Does a stack of six dielectric layers reflect at every angle up to 90°?

An infinite stack of period 1 has thicknesses d = 0.1, 0.25, 0.1, 0.25, 0.05 and 0.25 and permittivities ε = 2.5, 2, 20, 12.5, 2.5 and 12.5. Let ν be the period over the vacuum wavelength, and λ = (2πν)². Light that has angle θ in vacuum obeys −(p u′)′ = λ w u, with p = 1 and w = ε − sin²θ for TE waves, or p = 1/ε and w = 1 − sin²θ/ε for TM waves. The first gap runs from ν₁ to ν₂. Is any frequency in it for both polarizations and all θ ≤ 90°?

Bounds are rounded outwards (lower ones down, upper ones up). Percentages come from the printed numbers.

As θ grows w falls, so by min–max every edge rises, and only ν₂ at 0° and ν₁ at 90° matter. At 0° the two polarizations have the same bands, so start there with TE. The edges are the two lowest antiperiodic eigenvalues λⱼ = 1/xⱼ, and by Hadamard's theorem the period's transfer matrix has (2 + tr T)/4 = Π(1 − λxⱼ). A layer with r = d/p, m = wd and φ² = λrm multiplies (u, pu′) by [[cos φ, r sin φ/φ], [−λm sin φ/φ, cos φ]]. The running product T is a power series with exact rational coefficients, shown here cut short and rounded:

through layer | r | m | T₁₁ | T₁₂ | T₂₁ | T₂₂
1 | 0.1 | 0.25 | 1 − 0.0125λ + 2.6042×10⁻⁵λ² | 0.1 − 0.00041667λ | −0.25λ + 0.0010417λ² | 1 − 0.0125λ + 2.6042×10⁻⁵λ²
2 | 0.25 | 0.5 | 1 − 0.1375λ + 0.0030208λ² | 0.35 − 0.015λ | −0.75λ + 0.033333λ² | 1 − 0.125λ + 0.0027083λ²
3 | 0.1 | 2 | 1 − 0.3125λ + 0.024271λ² | 0.45 − 0.065833λ | −2.75λ + 0.45λ² | 1 − 0.925λ + 0.070208λ²
4 | 0.25 | 3.125 | 1 − 1.3906λ + 0.37379λ² | 0.7 − 0.50542λ | −5.875λ + 2.9077λ² | 1 − 2.7219λ + 0.84580λ²
5 | 0.05 | 0.125 | 1 − 1.6875λ + 0.52383λ² | 0.75 − 0.64375λ | −6λ + 3.1λ² | 1 − 2.8125λ + 0.91758λ²
6 | 0.25 | 3.125 | 1 − 3.5781λ + 2.1788λ² | 1 − 1.6724λ | −9.125λ + 11.124λ² | 1 − 5.5469λ + 4.3585λ²

The full, unrounded product has
(2 + tr T)/4 ≈ 1 − 2.28125 λ + 1.634322 λ² − 0.4478195 λ³ + 0.06447903 λ⁴ − 0.005726710 λ⁵ + …

The xⱼ are the Green's operator's eigenvalues, all positive, and Newton's identities give its traces sₙ = Σ xⱼⁿ:
s₁ = Σr Σm/4 = 1×9.125/4 = 2.28125
s₂ ≈ 2.28125 s₁ − 1.634322 × 2 ≈ 1.935458
s₃ ≈ 2.28125 s₂ − 1.634322 s₁ + 0.4478195 × 3 ≈ 2.030425
s₄ ≈ 2.28125 s₃ − 1.634322 s₂ + 0.4478195 s₁ − 0.06447903 × 4 ≈ 2.232418
s₅ ≈ 2.28125 s₄ − 1.634322 s₃ + 0.4478195 s₂ − 0.06447903 s₁ + 0.005726710 × 5 ≈ 2.522612

Since x₁ ≤ s₁, ν₁ ≥ 0.105 (Lyapunov, Krein). The ratio sₙ/sₙ₋₁ bounds x₁ from below, being a weighted mean of the xⱼ. Likewise the roots of (s₃ − xs₂)(s₅ − xs₄) = (s₄ − xs₃)² are Ritz values, and bound x₁ and x₂ from below. From these s₂ to s₅, x² − 1.76480x + 0.697963 ≈ 0, so x₁ ≥ 1.1664 and x₂ ≥ 0.598. Each leaves less of s₅ for the other: x₁⁵ + x₂⁵ ≤ s₅, with x₂ ≤ x₁, gives x₁ ≤ 1.1960 and x₂ ≤ 0.817. The exact traces confirm all four. Without rounding, in terms of ν = 1/(2π√x), and ending at other traces, against a true gap of about 0.0420953 (uncertified, from the roots of 2 + tr T):

last trace | ν₁ | ν₂ | share of the gap proved
1 | ≥ 0.105 | ≥ 0.149 | none
2 | [0.134, 0.173] | ≥ 0.160 | none
3 | [0.141, 0.156] | ≥ 0.162 | 14.3%
4 | [0.1439, 0.1510] | [0.166, 0.355] | 35.6%
5 | [0.1455, 0.1474] | [0.176, 0.206] | 67.9%
6 | [0.14612, 0.14633] | [0.1853, 0.1905] | 92.6%
7 | [0.146198, 0.146216] | [0.18783, 0.18861] | 98.9%
8 | [0.1462047, 0.1462064] | [0.18823, 0.18835] | 99.8%
9 | [0.1462053, 0.1462055] | [0.188290, 0.188308] | 99.97%

For TM at 90°:

through layer | r | m | T₁₁ | T₁₂ | T₂₁ | T₂₂
1 | 0.25 | 0.06 | 1 − 0.0075λ + 9.3750×10⁻⁶λ² | 0.25 − 0.000625λ | −0.06λ + 0.00015λ² | 1 − 0.0075λ + 9.3750×10⁻⁶λ²
2 | 0.5 | 0.125 | 1 − 0.06875λ + 0.00079401λ² | 0.75 − 0.017396λ | −0.185λ + 0.0042646λ² | 1 − 0.07λ + 0.00081016λ²
3 | 2 | 0.095 | 1 − 0.53375λ + 0.029075λ² | 2.75 − 0.29198λ | −0.28λ + 0.031379λ² | 1 − 0.23625λ + 0.012873λ²
4 | 3.125 | 0.23 | 1 − 1.7681λ + 0.44529λ² | 5.875 − 2.3929λ | −0.51λ + 0.28232λ² | 1 − 1.2281λ + 0.26222λ²
5 | 0.125 | 0.03 | 1 − 1.8338λ + 0.48394λ² | 6 − 2.5575λ | −0.54λ + 0.33634λ² | 1 − 1.4063λ + 0.33642λ²
6 | 3.125 | 0.23 | 1 − 3.8806λ + 2.4177λ² | 9.125 − 9.4826λ | −0.77λ + 0.97971λ² | 1 − 3.1456λ + 1.6169λ²

The full, unrounded product has
(2 + tr T)/4 ≈ 1 − 1.7565625 λ + 1.00863245 λ² − 0.227088863 λ³ + 0.0270999794 λ⁴ − 0.00200134074 λ⁵ + …

s₁ = Σr Σm/4 = 9.125×0.77/4 = 1.7565625
s₂ ≈ 1.7565625 s₁ − 1.00863245 × 2 ≈ 1.06824692
s₃ ≈ 1.7565625 s₂ − 1.00863245 s₁ + 0.227088863 × 3 ≈ 0.785983131
s₄ ≈ 1.7565625 s₃ − 1.00863245 s₂ + 0.227088863 s₁ − 0.0270999794 × 4 ≈ 0.593655849
s₅ ≈ 1.7565625 s₄ − 1.00863245 s₃ + 0.227088863 s₂ − 0.0270999794 s₁ + 0.00200134074 × 5 ≈ 0.455016386

From these s₂ to s₅, x² − 1.1868616x + 0.31752710 ≈ 0, so x₁ ≥ 0.77953 and x₂ ≥ 0.407. Then x₁ ≤ 0.85006 and x₂ ≤ 0.700. The exact traces confirm all four. Without rounding, in terms of ν = 1/(2π√x), and ending at other traces, against a true gap of about 0.025265:

last trace | ν₁ | ν₂ | share of the gap proved
1 | ≥ 0.120 | ≥ 0.169 | none
2 | [0.156, 0.205] | ≥ 0.186 | none
3 | [0.165, 0.186] | ≥ 0.186 | none
4 | [0.169, 0.183] | [0.188, 0.530] | 19.8%
5 | [0.1726, 0.1803] | [0.190, 0.250] | 38.4%
6 | [0.1754, 0.1773] | [0.196, 0.208] | 74.0%
7 | [0.17615, 0.17637] | [0.2006, 0.2023] | 95.9%
8 | [0.176237, 0.176259] | [0.20139, 0.20161] | 99.5%
9 | [0.1762462, 0.1762485] | [0.201496, 0.201525] | 99.9%

So ν₁ at 90° lies in [0.1762462, 0.1762485] for TM, and nine traces likewise put it in [0.15284, 0.15285] for TE, against [0.188290, 0.188308] for ν₂ at 0°. Hence 0.1762485 < ν < 0.188290 is in the gap throughout, which is 29% of the gap proved at 0°.